Choosing moments to bound the energy of a seven-site cluster with 14 bonds in the Hubbard model

The seven sites have one orbital each, and the 14 bonds are 1–2–…–7, 1–3, 1–4, 1–5, 1–6, 1–7, 2–7, 4–6 and 5–7. The Hamiltonian is H = −t Σ hᵢⱼ + U Σ nᵢ↑nᵢ↓, where hᵢⱼ = Σσ (c†ᵢσ cⱼσ + h.c.) hops along a bond. Here t = 1 and U = 8, so energies are in units of t.

E₀ is the lowest energy of this finite lattice model with seven electrons. Which of nine families of constraints raise a lower bound on it most?

Bounds are rounded outwards (lower ones down, upper ones up). Unless stated otherwise, gaps and percentages come from the printed numbers.

The one-electron levels are −4.174, −1.091, −0.618, 1, 1.458, 1.618 and 1.807, so seven free electrons leave an open shell, with one in the orbital at 1, at a total of −10.77. With the interaction, the best determinant found gives E₀ ≤ −2.345, and a Lanczos vector of spin 1/2 over 1225 determinants gives E₀ ≤ −2.819. Their difference, 0.474, serves as the correlation energy.

A ground state chosen with total Sᶻ = ½ makes the matrix ⟨A†B⟩ positive semidefinite for A, B in any list of operators, and has ⟨A†(Σnᵢ − 7)⟩ = ⟨A†(Sᶻ − ½)⟩ = 0, so the least ⟨H⟩ under these conditions is a lower bound. The first list has 1, cᵢσ, nᵢ, nᵢ↑nᵢ↓, cᵢ↑cᵢ↓, the spins Sᵢ and their adjoints. Averaging over the four permutations of the sites that preserve H leaves 133 unknown moments, and the bound is −10.451. No state has the optimal moments found. They make site 2 empty, single and double with probabilities p₀ = 0.000, p₁ = 1.000 and p₂ = 0.000, for which Cauchy–Schwarz limits √(⟨h₁₂⟩² + ⟨h₂₃⟩² + ⟨h₂₇⟩²) to √(8p₁)(√p₀ + √p₂) = 0.00, yet they have √(0.871² + 0.896² + 1.116²) = 1.68.

At site 2 the equations of motion are
  [c₂↑, H] = −c₁↑ − c₃↑ − c₇↑ + 8n₂↓c₂↑,
  [n₂↓c₂↑, H] = 8n₂↓c₂↑ − (n₂↓c₁↑ − S⁻₂c₁↓ + c†₁↓c₂↑c₂↓) − (n₂↓c₃↑ − S⁻₂c₃↓ + c†₃↓c₂↑c₂↓) − (n₂↓c₇↑ − S⁻₂c₇↓ + c†₇↓c₂↑c₂↓).
They suggest some of these nine candidates, each taken together with adjoints, spin-rotated images and i ↔ j:
- Hubbard operators: nᵢ↓cᵢ↑ on the 7 sites
- bond hops: c†ᵢσ cⱼσ′ on the 14 bonds
- spin-dressed electrons: Sᶻᵢcⱼ↑ + S⁻ᵢcⱼ↓ on the 14 bonds
- charge-dressed electrons: nᵢcⱼ↑ on the 14 bonds
- spin-3/2 operators: S⁺ᵢcⱼ↓ on the 14 bonds
- distant charge dressings: nᵢcₖ↑ on the 7 pairs i, k two bonds apart
- distant pair dressings: c†ₖ↓cᵢ↑cᵢ↓ on the 7 pairs i, k two bonds apart
- two-site density matrices: ρ ⪰ 0 on the 14 bonds
- stationarity conditions: ⟨[H, A†B]⟩ = 0, true of any eigenstate, for A and B of the form cᵢ↑ or nᵢ↓cᵢ↑

Each round tries every candidate left. The table gives the share of the remaining gap that it closes, and the best is kept. A row ends when its family is kept. We stop after six rounds. Figures for sets whose bounds aren't printed use unrounded values.

candidate | round 1 | round 2 | round 3 | round 4 | round 5 | round 6
Hubbard operators | 77% | 12% | 61%
bond hops | 79%
spin-dressed electrons | <0.1% | 16%
charge-dressed electrons | 64% | 4% | 27% | 10%
spin-3/2 operators | 0.1% | 1% | 15% | 9% | 8%
distant charge dressings | 21% | <0.1% | 3% | 1% | 3% | 3%
distant pair dressings | 11% | <0.1% | 1% | 3% | 5% | 4%
two-site density matrices | 47% | 3% | 2% | 0.4% | 0.3% | 1%
stationarity conditions | 0% | 0.3% | 0.2% | 1% | 1% | 0.4%

round | added | moments | largest block | seconds for the kept set | E₀ ≥ | gap/correlation energy
1 | bond hops | 563 | 35 | 0.6 | −4.406 | 335%
2 | spin-dressed electrons | 809 | 35 | 1.4 | −4.150 | 281%
3 | Hubbard operators | 898 | 35 | 1.3 | −3.336 | 109%
4 | charge-dressed electrons | 1379 | 35 | 3.3 | −3.286 | 99%
5 | spin-3/2 operators | 2037 | 43 | 23 | −3.247 | 90%
6 | distant pair dressings | 2531 | 48 | 33 | −3.230 | 87%

The Hubbard operators work together with the spin-dressed electrons: they raise the bound by 0.185 in round 2, but by 0.814 in round 3. Once the bond hops are in, the gain from Hubbard operators falls from 5.840 to 0.185. Leaving one family out of the final set multiplies its gap by 1.00 (bond hops), 2.7 (spin-dressed electrons), 1.97 (Hubbard operators), 1.12 (charge-dressed electrons), 1.08 (spin-3/2 operators) and 1.04 (distant pair dressings).

Here are some uncertified moments of the optima found, beside the symmetry-averaged trial state's. Some spin correlations are left out.

moment | round 1 | round 2 | round 6 | trial state
⟨n₁⟩ | 0.980 | 0.977 | 1.006 | 1.010
⟨n₂⟩ | 1.002 | 1.002 | 0.996 | 0.995
⟨n₄⟩ | 0.998 | 1.002 | 0.995 | 1.000
⟨n₅⟩ | 1.010 | 1.008 | 1.005 | 1.000
⟨n₁↑n₁↓⟩ | 0.041 | 0.046 | 0.060 | 0.055
⟨n₂↑n₂↓⟩ | 0.054 | 0.053 | 0.047 | 0.031
⟨n₄↑n₄↓⟩ | 0.055 | 0.056 | 0.051 | 0.045
⟨n₅↑n₅↓⟩ | 0.048 | 0.048 | 0.047 | 0.037
⟨h₁₂⟩ | 0.549 | 0.550 | 0.439 | 0.567
⟨h₁₄⟩ | 0.395 | 0.407 | 0.289 | 0.053
⟨h₁₅⟩ | 0.387 | 0.364 | 0.329 | 0.338
⟨h₂₃⟩ | 0.643 | 0.617 | 0.564 | 0.037
⟨h₂₇⟩ | 0.710 | 0.683 | 0.608 | 0.535
⟨S₁·S₂⟩ | – | −0.131 | −0.152 | −0.385
⟨S₁·S₄⟩ | – | −0.028 | −0.007 | 0.172
⟨S₁·S₅⟩ | – | −0.013 | −0.131 | −0.229
⟨S₂·S₃⟩ | – | −0.171 | −0.269 | 0.180

The mean occupations per one-electron orbital, each rounded on its own, are:

level | round 1 | round 2 | round 6 | trial state
−4.174 | 1.717 | 1.717 | 1.713 | 1.689
−1.091 | 1.631 | 1.588 | 1.411 | 1.108
−0.618 | 1.607 | 1.591 | 1.358 | 1.305
1.000 | 0.901 | 0.857 | 0.874 | 1.000
1.458 | 0.583 | 0.575 | 0.748 | 0.837
1.618 | 0.336 | 0.358 | 0.466 | 0.681
1.807 | 0.226 | 0.315 | 0.430 | 0.380

With the multipliers checked in interval arithmetic, the families kept give −3.230 ≤ E₀ ≤ −2.819. For other values of U, here is the bracket with the first list and Hubbard operators, and the share of it that one more family closes.

U | −8 | −2 | 1 | 2 | 4 | 16
E₀ ≤ | −29.447 | −14.499 | −9.161 | −7.723 | −5.339 | −1.561
E₀ ≥ | −30.897 | −14.883 | −9.248 | −8.075 | −6.481 | −2.830
bond hops | 9% | 42% | 29% | 28% | 25% | 25%
spin-dressed electrons | 13% | 38% | 77% | 78% | 72% | 85%
charge-dressed electrons | 26% | 48% | 52% | 37% | 19% | 11%
spin-3/2 operators | 4% | 5% | 7% | 6% | 2% | 1%
distant charge dressings | 3% | 9% | 6% | 3% | 0.5% | 0.1%
distant pair dressings | 4% | 9% | 6% | 3% | 1% | 0.1%
two-site density matrices | 9% | 8% | 11% | 11% | 9% | 19%
stationarity conditions | 1% | 3% | 1% | 1% | 0.2% | <0.1%